A spin-5 Bose gas with collision energies 3, 0, 2, 9, 4, 9: bounds for all particle numbers

N bosons of spin f = 5 share one spatial mode, so each has 11 states. With n_F the number of pairs of total spin F = 0, 2, 4, 6, 8, 10,
H = 3 n₀ + 2 n₄ + 9 n₆ + 4 n₈ + 9 n₁₀.
Bound the ground-state energy E_N for every N, and the energy per pair e = lim 2E_N/N².

Bounds are rounded outwards (lower ones down, upper ones up), and the certificate's constant and x_F terms down. Gaps and percentages come from the printed numbers.

The energy per pair is linear in the fractions x_F of pairs with each F, and any condensate bounds it from above. In one Zeeman state the x_F are squared Clebsch–Gordan coefficients, and the energies are about 9 for |5⟩, 6.632 for |4⟩, 7.737 for |3⟩, 6.266 for |2⟩, 5.520 for |1⟩ and 5.623 for |0⟩. The lowest has x = (0, 25/143, 20/143, 28/187, 504/2717, 1470/4199). Among all superpositions of two Zeeman states, the following have the two lowest interior minima. The state √p |4⟩ + √(1 − p) |−1⟩ has at most (126/19) p² + 5.5201 (1 − p)² + 6.9437 p(1 − p), which is at most 4.715 at p = 0.393. The state √p |3⟩ + √(1 − p) |−2⟩ has at most (147/19) p² + 6.2665 (1 − p)² + 5.9890 p(1 − p), which is at most 4.931 at p = 0.408. Varying all 11 amplitudes gives e ≤ 4.574, with x ≈ (0.0002, 0.0763, 0.2515, 0.0644, 0.3955, 0.2121).

For k = 1, …, 10, the rank-k multipole's square, N + 2 Σ R_k(F) n_F with the 6j symbol R_k(F) = 11{5 5 F; 5 5 k}, isn't negative. So G_k = Σ R_k(F) x_F ≥ −1/(N − 1), which tends to 0. Minimizing over the x_F under such conditions bounds e from below. Start from e ≥ 0 at x₂ = 1, and each time impose the violated one that gains most. Only the closest runners-up are named, and bounds come from the unrounded minima.
1. G₁ = (−30 x₀ − 27 x₂ − 20 x₄ − 9 x₆ + 6 x₈ + 25 x₁₀)/30 is −0.9 there. Imposing G₁ ≥ 0 gives e ≥ 3.272, at x₂ = 2/11 and x₈ = 9/11. In its place, G₃ (which was −0.45) would give 1.209, G₈ (which was −0.45) would give 0.925 and G₆ (which was −0.38) would give 0.829.
2. G₃ = (−2730 x₀ − 1232 x₂ + 805 x₄ + 1036 x₆ − 924 x₈ + 900 x₁₀)/2730 is −14/39 there. Imposing G₃ ≥ 0 gives e ≥ 4.140, at x₄ ≈ 0.355, x₈ ≈ 0.475 and x₁₀ ≈ 0.170. In its place, G₂ (which was −0.24) would give 3.649 and G₈ (which was −0.042) would give 3.367.
3. G₄ = (234 x₀ + 36 x₂ − 107 x₄ + 36 x₆ + 36 x₈ + 36 x₁₀)/234 is −0.0631 there. Imposing G₄ ≥ 0 gives e ≥ 4.354, at x₂ ≈ 0.1526, x₄ ≈ 0.2517, x₈ ≈ 0.3020 and x₁₀ ≈ 0.2937. In its place, G₇ (which was −0.067) would give 4.296.
4. G₈ = (41990 x₀ − 18734 x₂ + 6460 x₄ + 14611 x₆ + 2001 x₈ + 25 x₁₀)/41990 is −0.0148 there. Imposing G₈ ≥ 0 gives e ≥ 4.372, at x₀ ≈ 0.006, x₂ ≈ 0.137, x₄ ≈ 0.260, x₈ ≈ 0.308 and x₁₀ ≈ 0.289.
All 10 now hold. As Σ x_F = 1,
3 x₀ + 2 x₄ + 9 x₆ + 4 x₈ + 9 x₁₀ ≥ 4.372 + 2.576 G₁ + 5.126 G₃ + 5.138 G₄ + 1.191 G₈ + 2.2506 x₆,
so for every N, 4.372 N(N − 1) − 14.031 N ≤ 2E_N ≤ 4.574 N(N − 1). This certificate is rounded.

Unrounded, the best condensate has, for k ≤ 8, G₁ ≈ 0, G₂ ≈ 0.014, G₃ ≈ 0, G₄ ≈ 0.00033, G₅ ≈ 0.23, G₆ ≈ 0.14, G₇ ≈ 0.025, G₈ ≈ 0.046. With its energy rounded up to 4.574, the excess of 0.202 over 4.372 comes from the certificate's terms (multiplier times value in the unrounded state), led by 2.2506·0.0644 for x₆ (72%) and 1.191·0.0462 for G₈ (27%).

Any q of the bosons have at least the q-particle ground energy, so that energy per pair also bounds e. It can be taken for the plain H, or after subtracting the best multiples of the G_k.
q | levels | e ≥, plain | e ≥, with G_k | gap | time
2 | 6 | 0.000 | 4.372 | 14% | 1 ms
3 | 18 | 2.202 | 4.372 | 14% | 0.1 s
4 | 55 | 3.108 | 4.376 | 14% | 0.5 s
6 | 338 | 3.507 | 4.416 | 11% | 1 s
Gaps are shares of 395/66 − 4.574, the gain over the mean pair energy. So 4.416 ≤ e ≤ 4.574, with the lower bound from the row q = 6, whose own certificate isn't printed. With the energy capped at that upper bound, the linear program proves that the optimal condensate has x₀ ≤ 0.030 and a spin per boson, √(30 G₁), of at most 1.44.

At finite N, the bounds on E_N are:
N | ≥ (same certificate) | ≥ (linear program at this N) | ≤ (diagonalization) | ≤ (condensate)
5 | 8.6 | 25.7 | 33.1 | 45.8
6 | 23.4 | 42.4 | 52.7 | 68.7
8 | 66.2 | 88.4 | 108.5 | 128.1
9 | 94.2 | 118.3 | 142.6 | 164.7
12 | 204.3 | 233.2 | 271.1 | 301.9